Envelope bounds from Coulomb and oscillator tangents

(a) A particle in two dimensions has H = −∇² + V with V = 8 ln(r² + 1) − 1/(r + 1) (ħ²/2m = 1). E(n, ℓ) is the level with n radial nodes and angular momentum ℓ. Enclose E(0, 1), E(0, 4) and E(1, 5).
(b) As in (a), with V = 8 ln(r² + 2) − 1/(r + 2).

Bounds are rounded outwards (lower ones down, upper ones up). Percentage gaps come from the rounded numbers as printed.

(a) Here V′ = 16r/(r² + 1) + 1/(r + 1)², and
  (r²V′)′ = 16r²(r² + 3)/(r² + 1)² + 2r/(r + 1)³ ≥ 0
  (V′/r)′ = −32r/(r² + 1)² − (3r + 1)/(r²(r + 1)³) ≤ 0
So V is convex in −1/r and concave in r². It lies above each tangent A − Z/r, with levels A − Z²/(2n + 2ℓ + 1)², and below each tangent B + ω²r², with levels B + ω(4n + 2ℓ + 2).

E(0, 1). The best Coulomb contact solves r³V′ = 9/2, near r = 0.820. At r = 4/5, Z = r²V′ = 86224/16605 and A = V + rV′ = 19711/3321 + 8 ln(41/25), so E ≥ 19711/3321 + 8 ln(41/25) − (86224/49815)² > 6.89. For the oscillator r³V′ = 8 near 0.990. At r = 1, ω² = V′/(2r) = 33/8 and B = V − rV′/2 = 8 ln 2 − 37/8, so E ≤ 8 ln 2 − 37/8 + 4√(33/8) < 9.05.

E(0, 4). The best Coulomb contact solves r³V′ = 81/2, near r = 1.80. At r = 7/4, Z = r²V′ = 169197/7865 and A = V + rV′ = 93824/7865 + 8 ln(65/16), so E ≥ 93824/7865 + 8 ln(65/16) − (56399/23595)² > 17.43. For the oscillator r³V′ = 50 near 1.97. At r = 2, ω² = V′/(2r) = 293/180 and B = V − rV′/2 = 8 ln 5 − 308/45, so E ≤ 8 ln 5 − 308/45 + 10√(293/180) < 18.79.

E(1, 5). The best Coulomb contact solves r³V′ = 169/2, near r = 2.46. At r = 5/2, Z = r²V′ = 49725/1421 and A = V + rV′ = 19484/1421 + 8 ln(29/4), so E ≥ 19484/1421 + 8 ln(29/4) − (3825/1421)² > 22.31. For the oscillator r³V′ = 128 near 2.97. At r = 3, ω² = V′/(2r) = 389/480 and B = V − rV′/2 = 8 ln 10 − 1207/160, so E ≤ 8 ln 10 − 1207/160 + 16√(389/480) < 25.29.

The bounds, and their gap as a share of the state's kinetic energy, are
level | lower | upper | numerical (uncertified) | kinetic energy (uncertified) | gap
E(0, 1) | 6.89 | 9.05 | 8.540 | 3.76 | 57%
E(0, 4) | 17.43 | 18.79 | 18.224 | 6.26 | 22%
E(1, 5) | 22.31 | 25.29 | 23.953 | 6.95 | 43%

(b) Here V′ = 16r/(r² + 2) + 1/(r + 2)², and
  (r²V′)′ = 16r²(r² + 6)/(r² + 2)² + 4r/(r + 2)³ ≥ 0
  (V′/r)′ = −32r/(r² + 2)² − (3r + 2)/(r²(r + 2)³) ≤ 0
So V is convex in −1/r and concave in r².

E(0, 1). The best Coulomb contact solves r³V′ = 9/2, near r = 0.945. At r = 1, Z = r²V′ = 49/9 and A = V + rV′ = 46/9 + 8 ln 3, so E ≥ 46/9 + 8 ln 3 − (49/27)² > 10.60. For the oscillator r³V′ = 8 near 1.13. At r = 6/5, ω² = V′/(2r) = 312575/132096 and B = V − rV′/2 = 8 ln(86/25) − 40949/11008, so E ≤ 8 ln(86/25) − 40949/11008 + 4√(312575/132096) < 12.32.

E(0, 4). The best Coulomb contact solves r³V′ = 81/2, near r = 1.95. At r = 2, Z = r²V′ = 259/12 and A = V + rV′ = 253/24 + 8 ln 6, so E ≥ 253/24 + 8 ln 6 − (259/108)² > 19.12. For the oscillator r³V′ = 50 near 2.11. At r = 2, ω² = V′/(2r) = 259/192 and B = V − rV′/2 = 8 ln 6 − 271/48, so E ≤ 8 ln 6 − 271/48 + 10√(259/192) < 20.31.

E(1, 5). The best Coulomb contact solves r³V′ = 169/2, near r = 2.60. At r = 5/2, Z = r²V′ = 27275/891 and A = V + rV′ = 10712/891 + 8 ln(33/4), so E ≥ 10712/891 + 8 ln(33/4) − (27275/11583)² > 23.35. For the oscillator r³V′ = 128 near 3.10. At r = 3, ω² = V′/(2r) = 1211/1650 and B = V − rV′/2 = 8 ln 11 − 3743/550, so E ≤ 8 ln 11 − 3743/550 + 16√(1211/1650) < 26.09.

The bounds, and their gap as a share of the state's kinetic energy, are
level | lower | upper | numerical (uncertified) | kinetic energy (uncertified) | gap
E(0, 1) | 10.60 | 12.32 | 12.007 | 2.94 | 59%
E(0, 4) | 19.12 | 20.31 | 19.877 | 5.38 | 22%
E(1, 5) | 23.35 | 26.09 | 25.014 | 6.29 | 44%